Frustrating spins 3/2 on a pair of butterflies sharing a wing tip

All 7 sites have spin s = 3/2. H = Σ J Sᵢ·Sⱼ over 10 bonds:
J = 3 on 1–3, 2–3
J = 1 on 1–4, 2–4, 4–5, 5–6, 5–7
J = x on 1–2, 4–6, 6–7
As x rises from 0, bound the first point x* at which the ground state's total spin changes.

Bounds are rounded outwards (lower ones down, upper ones up), and the intercepts and slopes of the states' lines are rounded up. Percentages come from the printed bounds.

Write H = A + xB. For x ≤ 0, Lieb–Mattis applies to the sublattices {1,2,5} and {3,4,6,7}, of spins 3×3/2 = 9/2 and 4×3/2 = 6, so S = 3/2. Let E be the lowest energy with S = 3/2, and F that of the other 10 sectors. Certified diagonalization (0.2 s) gives, at x = 0:
S | multiplets | energy ≥ | slope ⟨B⟩ ≤
1/2 | 210 | −29.963 | 2.791
3/2 | 364 | −31.418 | 6.362
5/2 | 426 | −30.367 | 6.088
7/2 | 400 | −28.329 | 6.103
9/2 | 315 | −25.119 | 6.192
The 6 sectors left out have energy ≥ −20.798.

Split B into solvable pieces, with S(…) summing spins:
  S₆·S(4,7) ≥ −(3/2)×(3 + 1) = −6
  S₁·S₂ ≥ −(3/2)×(3/2 + 1) = −3.75
So B ≥ −6 − 3.75 = −9.75. By Weyl, F ≥ −30.367 − 9.75x while E's state at x = 0 gives E ≤ −31.417 + 6.362x, so x* ≥ 1.05/16.112 ≥ 0.0651.

E and F are concave, so they lie above their chords and below their states' lines ⟨A⟩ + x⟨B⟩. The spin holds while one of E's lines is under F's chords, and has changed once one of F's lines is under E's chords. A coarse scan first finds the spin changed at x = 0.5, so start there.
x = 0.5: E ≥ −28.603 with line −30.068 + 2.933x, and F ≥ −28.927 (S = 1/2) with line −29.336 + 0.822x.
  −31.417 + 6.362x minus F's chord is −1.05 at 0 and 0.691 at 0.5, so x* ≥ 0.5×1.05/1.741 ≥ 0.30.
  −29.336 + 0.822x minus E's chord is 2.082 at 0 and −0.322 at 0.5, so x* ≤ 0.5×2.082/2.404 ≤ 0.44.
x = 0.4: E ≥ −29.016 with line −31.036 + 5.051x, and F ≥ −29.052 (S = 1/2) with line −29.698 + 1.616x.
  −31.036 + 5.051x minus F's chord is −0.669 at 0 and 0.0364 at 0.4, so x* ≥ 0.4×0.669/0.7054 ≥ 0.379.
  −29.698 + 1.616x minus E's chord is 1.72 at 0 and −0.0356 at 0.4, so x* ≤ 0.4×1.72/1.7556 ≤ 0.392.
x = 0.385: E ≥ −29.0931 with line −31.1048 + 5.2257x, and F ≥ −29.0766 (S = 1/2) with line −29.7301 + 1.6977x.
  [0, 0.385] is safe: at worst, at 0.385, −29.092 < −29.077.
  −31.1048 + 5.2257x minus F's chord is −0.0163055 at 0.385 and 0.03748 at 0.4, so x* ≥ 0.385 + 0.015×0.0163055/0.0537855 ≥ 0.3895.
  −29.7301 + 1.6977x minus E's chord is 0.0166145 at 0.385 and −0.03502 at 0.4, so x* ≤ 0.385 + 0.015×0.0166145/0.0516345 ≤ 0.3899.

So 0.3895 ≤ x* ≤ 0.3899. The width is 0.10% of the lower end, and Weyl's bound reached 17% of that end. To first order in x, S = 1/2 would cross at (−29.963 + 31.418)/(6.362 − 2.791) ≈ 0.407. Classical spins start to cant near 0.333. Further diagonalization finds a ground state with S = 1/2 at x = 0.391 and 0.5; S = 3/2 at x = 1, 1.5 and 2; S = 1/2 at x = 3 and 5; S = 3/2 at x = 10.